Densest packings on the NbO net that avoid given separations

The infinite NbO net consists of the integer points (x, y, z) with one or two odd coordinates, with metric R² = x² + y² + z². Each site has an occupation n = 0 or 1. Pairs fall into symmetry classes, and no two particles may form a pair of an excluded class.

class | R² | example | pairs per site
3 | 3 | (1,1,0) to (0,0,1) | 4
4 | 4 | (0,1,0) to (2,1,0), a site at its midpoint | 2
5 | 5 | (−1,0,0) to (1,1,0) | 8
7′ | 8 | (0,0,1) to (2,2,1), no site at its midpoint | 2

Bound the greatest density θ of this hard-core gas, over all configurations, when the excluded classes are {4}, {3, 4}, {3, 4, 5} or {3, 4, 5, 7′}.

An inequality that holds in every state of a small cluster can be averaged over all the cluster's symmetry images. That makes it a linear constraint on θ = ⟨n⟩ in any configuration, periodic or not. Below, a, b, c, … are the values on a cluster's sites, in order, and brackets give the classes of their pairs.

Excluding {4}.
On the pair a (0,1,0), b (2,1,0) [excluded], ⟨(1−a)(1−b)⟩ = 1 − 2θ ≥ 0. Hence θ ≤ 1/2.
With particles only at (1,0,0), (0,1,0), (1,1,0), (0,0,1), (1,0,3), (0,1,3), with periods (2,2,0), (2,0,2), (0,2,2) (12-site cell, space group Ima2), θ = 1/2 is attained.

Excluding {3, 4}.
On the triangle a (0,1,0), b (2,1,0), c (1,0,1) [all pairs excluded], only one particle fits, so 1 − 3θ ≥ 0. Hence θ ≤ 1/3.
On the tetrahedron a (1,−1,0), b (1,1,0), c (0,0,1), d (2,0,1) [all pairs excluded], only one particle fits, so 1 − 4θ ≥ 0. Hence θ ≤ 1/4.
With particles only at (0,1,0), (0,0,1), (0,1,1), with periods (2,2,0), (2,0,2), (0,2,2) (12-site cell, space group Imm2), θ = 1/4 is attained.

Excluding {3, 4, 5}. The bound θ ≤ 1/4 still holds.
With particles only where x + y + z ≡ 0 mod 4 (12-site cell, space group R-3m), θ = 1/4 is attained.

Excluding {3, 4, 5, 7′}.
On a cluster of 26 sites, optimized weights (not listed), checked on all 2,432 allowed states, give 6 − 37θ ≥ 0. Hence θ ≤ 6/37.
With particles only at (0,0,−1), (0,−1,0), (−1,0,0), (1,0,0), (0,1,0), (0,0,1), with periods (1,3,3), (1,−3,3), (−3,3,1) (45-site cell, space group I4/m), θ = 2/15, which is 16/555 short.

excluded classes | sites in the largest cluster that the bound uses | upper bound | packing's density | gap relative to that density
{4} | 2 | 1/2 | 1/2 | 0
{3, 4} | 4 | 1/4 | 1/4 | 0
{3, 4, 5} | 4 | 1/4 | 1/4 | 0
{3, 4, 5, 7′} | 26 | 6/37 | 2/15 | 22%